Proving the ground-state spin of a linear trimer of e_g ions with six electrons as Hund's coupling varies

The cluster has six orbitals and six electrons, with model parameters in eV:
- ions A and C: orbitals z² and x²−y² at ε = 0, with z² raised by 1; U = 2.5, J = 0.5
- ion B: orbitals z² and x²−y² at ε = −1, with z² raised by 1; U = 2.5, J = 0.5
Each atom has Σ εᵢnᵢ + U Σ nᵢ↑nᵢ↓, plus Kanamori's (U − 5J/2)nᵢnⱼ − 2J Sᵢ·Sⱼ + J(c†ᵢ↑c†ᵢ↓cⱼ↓cⱼ↑ + h.c.) for each pair of its orbitals. The hopping −t Σσ (c†ᵢσ cⱼσ + h.c.) has t = 0.4 for A(z²)–B(z²) and B(z²)–C(z²); t = 0.1 for A(x²−y²)–B(x²−y²) and B(x²−y²)–C(x²−y²).

Let H(λ) be this Hamiltonian with J multiplied by λ. E(S) is the finite model's lowest energy with six electrons and total spin S. Which spin is lowest at each point of 0.2 ≤ λ ≤ 1?

Lower bounds are rounded down, intervals where the spin is proved are rounded inwards, and those that contain a crossing outwards. Percentages come from the printed intervals.

Values on a grid prove nothing in between, but each E is a minimum of functions linear in λ, and so is concave. It therefore lies above the chord through any two lower bounds, between their points, and below the straight line ⟨H(λ)⟩ of any one trial state, whose slope is that state's energy of the J terms per unit λ. The lower bounds below come from verified Cholesky factorizations (the numbers of multiplets are 175 for S = 0 and 189 for S = 1; 0.5 s in all), and the lines from the lowest state at each point, rounded upwards.

λ | E(0) ≥ | line above E(0) | E(1) ≥ | line above E(1) | other spins ≥
0.2 | 5.4840 | 5.5161 − 0.1601λ | 6.0207 | 6.3577 − 1.6845λ | 6.6639
0.55 | 5.3759 | 5.6706 − 0.5355λ | 5.3961 | 6.4342 − 1.8872λ | 5.5365
0.567 | 5.3653 | 5.8112 − 0.7863λ | 5.3639 | 6.4406 − 1.8987λ | 5.4808
0.58 | 5.3497 | 6.4319 − 1.8657λ | 5.3392 | 6.4461 − 1.9083λ | 5.4382
0.594 | 5.3138 | 7.0856 − 2.9826λ | 5.3124 | 6.4531 − 1.9201λ | 5.3922
0.6 | 5.2955 | 7.1579 − 3.1039λ | 5.3008 | 6.4565 − 1.926λ | 5.3724
0.7 | 4.9698 | 7.283 − 3.3044λ | 4.9953 | 7.3213 − 3.3227λ | 5.0419
0.74 | 4.8372 | 7.2977 − 3.3248λ | 4.8465 | 8.1093 − 4.4091λ | 4.9089
0.8 | 4.6369 | 7.3191 − 3.3526λ | 4.5814 | 8.1194 − 4.4223λ | 4.6779
1 | 3.7517 | 8.1955 − 4.4436λ | 3.6954 | 8.1313 − 4.4357λ | 3.7925

The lines above E(0) from λ = 0.2 and 0.55 meet at λ ≈ 0.41156, at a height of 5.4502. The nearest rival chord, under E(1), is at 5.6432 there and clears both ends too, so S = 0 on that whole interval. Between λ = 0.74 and 0.8, the chord under E(1) minus the line 7.2977 − 3.3248λ above E(0) goes from 0.009152 to −0.05646, which gives S = 0 from 0.74 up to 0.74836. Between λ = 0.8 and 0.74, the chord under E(0) minus the line 8.1194 − 4.4223λ above E(1) goes from 0.05534 to −0.009698, which gives S = 1 from 0.8 down to 0.749. The points were chosen one at a time, each near the middle of a long stretch that was still open. Using every interval's chords and the lines from its two ends, they decide this much:

point added | proved | share of the range left open
0.2 and 1 | S = 0 on (0.2, 0.395); S = 1 on (0.976, 1) | 73%
0.6 | S = 0 on (0.2, 0.527) and (0.596, 0.605); S = 1 on (0.903, 1) | 46%
0.8 | S = 0 on (0.2, 0.527) and (0.596, 0.61); S = 1 on (0.751, 1) | 26%
0.7 | S = 0 on (0.2, 0.527) and (0.596, 0.73); S = 1 on (0.75, 1) | 11%
0.55 | S = 0 on (0.2, 0.564) and (0.596, 0.73); S = 1 on (0.75, 1) | 6.5%
0.58 | S = 0 on (0.2, 0.564) and (0.596, 0.73); S = 1 on (0.57, 0.593) and (0.75, 1) | 3.6%
0.74 | S = 0 on (0.2, 0.5647) and (0.5956, 0.7483); S = 1 on (0.57, 0.5931) and (0.7488, 1) | 1.0%
0.567 | S = 0 on (0.2, 0.5656) and (0.5956, 0.7483); S = 1 on (0.5661, 0.5931) and (0.7488, 1) | 0.44%
0.594 | S = 0 on (0.2, 0.56567) and (0.59547, 0.74836); S = 1 on (0.56601, 0.59519) and (0.74875, 1) | 0.13%

The singlet and the triplet cross somewhere in 0.56567 ≤ λ ≤ 0.56601. At λ = 0.567 their lines' slopes are −0.7863 and −1.8987, so raising λ favours the triplet. The triplet and the singlet cross somewhere in 0.59519 ≤ λ ≤ 0.59547. At λ = 0.594 their lines' slopes are −1.9201 and −2.9826, so raising λ favours the singlet. The singlet and the triplet cross somewhere in 0.74836 ≤ λ ≤ 0.74875. At λ = 0.74 their lines' slopes are −3.3248 and −4.4091, so raising λ favours the triplet.